Delsarte–Yudin and Cohn–Woo three-point bounds for 7 particles on the sphere S² with the exponential repulsion exp(−1.5r)

N = 7 classical particles lie on the unit sphere in ℝ³, and r is the chord between two. The energy E sums exp(−1.5r) over all 21 pairs, and E₀ is its minimum.

Bounds are rounded outwards (lower ones down, upper ones up). The percentages that pairs and triples leave or close come from the printed bounds.

Write exp(−1.5r) as f(t), with t = x·y = 1 − r²/2. The zonal polynomials of S² are P₁ = t, P₂ = (3t² − 1)/2, P₃ = (5t³ − 3t)/2, P₄ = (35t⁴ − 30t² + 3)/8, … By the addition theorem, each structure factor S_k = 1 + (2/7) Σ_pairs P_k(t) is a sum of squares. For h = Σ c_k P_k,
E = 24.5 c₀ − 3.5 h(1) + Σ_pairs (f − h) + 3.5 Σ_(k≥1) c_k S_k,
so E₀ ≥ 24.5 c₀ − 3.5 h(1) if h ≤ f and c₁, c₂, … ≥ 0.

Where should h touch f? The uniform moments are ⟨t^j⟩ = 0, 1/3, 0, 1/5, … If S₁ to S_m vanished, a particle's 6 partners would have Σ t^j = 7⟨t^j⟩ − 1 = −1, 4/3, −1, 2/5, … up to j = m. Rule m, the Gauss or Radau quadrature for these sums, puts w partners at each root t of a polynomial. As f's derivatives are nonnegative, its Hermite interpolant there is an h ≤ f. Each has c_k ≥ 0, and proves E₀ ≥ 3.5 Σ w f. The last column is the rule's own 1 + Σ w P_(m+1)(t), which no real configuration can make negative. All entries are calculated from the unrounded t and w.
m | polynomial | t (w) | f(t) | lower bound | S_(m+1)
1 | 6t + 1 | −1/6 (6) | 0.1011 | 2.123 | −1.8
2 | (t + 1)(15t − 1) | −1 (1.31), 1/15 (4.69) | 0.04979, 0.1288 | 2.3420 | −0.78
3 | 9t² + 6t − 1 | −0.805 (1.94), 0.138 (4.06) | 0.05786, 0.1395 | 2.3758 | 1.8
At m = 4, the rule has a root outside (−1, 1). Rule 3 has S₅ = 2.7, S₆ = −0.56, S₇ = 0.48, S₈ = 1.3, S₉ = 1.7. Imposing S_k ≥ 0 up to k = 16 gives 2.3769.

For an explicit h of degree 3, round the nodes to −0.8, −0.8, 0.1, 0.1 (doubled where h is tangent). Calculated unrounded and shown to 5 decimals, f's divided differences are
order 0: 0.05807, 0.05807, 0.13366, 0.13366
order 1: 0.04591, 0.08398, 0.14944
order 2: 0.0423, 0.07272
order 3: 0.0338
h = 0.05807 + 0.04591(t + 0.8) + 0.0423(t + 0.8)² + 0.0338(t + 0.8)²(t − 0.1)
= 0.11971 + 0.12982t + 0.093t² + 0.0338t³
= 0.15071 + 0.1501 P₁ + 0.062 P₂ + 0.01352 P₃.
Here f − h = (t + 0.8)²(t − 0.1)² f⁽⁴⁾(ξ)/24 ≥ 0, h(1) = 0.3763 and E₀ ≥ 2.375.

Could real particles follow rule 3? Call its shells A, B. The polynomials ℓ_a = Σ ℓ_ak P_k that are 1 on shell a and 0 on the others are 0.1464 − 1.0607 P₁, 0.8536 + 1.0607 P₁. Sums of their products would be uniform averages, so a pair in shell c, at t, would carry 7 Σ ℓ_ak ℓ_bk P_k(t)/n_k − ℓ_a(1)δ_bc − ℓ_b(1)δ_ac triangles with the other sides a and b, where n_k = 1, 3 counts harmonics. The table uses the unrounded t and ℓ.
ab on c | Gram determinant | count
AA on A | −1.985 | −0.134
AB on A | −0.135 | 1.073
BB on A | 0.284 | 2.987
AA on B | −0.135 | 0.513
AB on B | 0.284 | 1.427
BB on B | 0.948 | 1.634
The count is negative for AA on A. The count is positive, although a negative determinant forbids the triangle, for AB on A and AA on B. About one particle, each of its B partners would see others at azimuthal cosines −0.84 (×1.427), 0.121 (×1.634), so (from the unrounded values) their structure factors on S¹ would start 0, 0, 0.63, 1.5, 3.31, −1.58, first negative at k = 6.

For three distinct particles x, y, z let u = x·y, v = x·z, p = y·z − uv and q = (1 − u²)(1 − v²). The zonal polynomials of the azimuths about x become Q₀ = 1, Q₁ = p, Q₂ = 2p² − q, Q₃ = 4p³ − 3pq, Q₄ = 8p⁴ − 8p²q + q², Q₅ = 16p⁵ − 20p³q + 5pq², … Averaged over triples, M_k[i, j] = 5⟨u^i v^j Q_k⟩ + ⟨u^(i+j) (1 − u²)^k⟩ is positive semidefinite, by the same addition theorem, and the Gram determinant requires q ≥ p². A semidefinite program adds this up to total degree D, and interval arithmetic verifies its bound.
D | moments | nearest shells t (w) with w > 0.06, uncertified | lower bound | seconds
6 | 22 | −1 (0.4), −0.75 (1.4), 0.02 (2.4), 0.25 (1.7) | 2.38458 | 0.2
8 | 40 | −1 (0.2), −0.82 (1.4), −0.22 (1.1), 0.14 (2.4), 0.32 (0.8) | 2.39138 | 0.2
10 | 66 | −1 (0.3), −0.81 (1.2), −0.47 (0.4), −0.03 (2), 0.26 (2.1) | 2.39303 | 0.8
12 | 101 | …, −0.82 (1.1), −0.65 (0.3), −0.16 (0.8), 0.05 (1.9), 0.29 (1.6) | 2.393712 | 4.3
14 | 146 | …, −0.72 (0.4), −0.32 (0.2), −0.02 (2), 0.22 (1.3), 0.33 (0.7) | 2.393902 | 8.0
16 | 203 | …, −0.54 (0.2), −0.14 (0.5), 0.02 (2), 0.24 (0.8), 0.31 (0.9) | 2.3940813 | 23

The best of 1000 numerical descents has, numerically, the point group D5h and 2 kinds of site (5 + 2). Its pairs lie at t = −1 (×1), −0.809 (×5), 0 (×10), 0.309 (×5), where f = 0.04979, 0.05766, 0.1199, 0.1715 (at the unrounded t). Its verified energy gives 2.3940813 ≤ E₀ ≤ 2.3941684. Random positions average 3.737, so the correlation energy (the amount that the upper bound saves) is 1.343. Pairs alone leave 1.3% of the correlation energy. Triples close 44.5% of that at D = 6, 83.9% at D = 8, 93.4% at D = 10, 97.4% at D = 12, 98.5% at D = 14 and 99.5% at D = 16, leaving 0.0065%.

At D = 8 the gain over pairs (uncertified) falls to 93% without M₀, 38% without M₁, 52% without M₂ and 87% without M₃. It stays above 95% without any one of q ≥ p² and M₄. At D = 16, S₁ to S₇ are 0, 0.025, 0.053, 2.1, 1.7, 0.22, 0.68 in the relaxed optimum (where 0 means under 10⁻⁴) and 0, 0.036, 0, 2.1, 1.8, 0.027, 0.81 in the trial. On the trial, the certificate's slack comes from M₀ (49%), M₂ (28%), penalized triangles (19%) and smaller terms (4%). No pair's slack can exceed the gap, so interval bounds on it show that a ground state has every r in [0.5, 0.62] or [0.81, 2].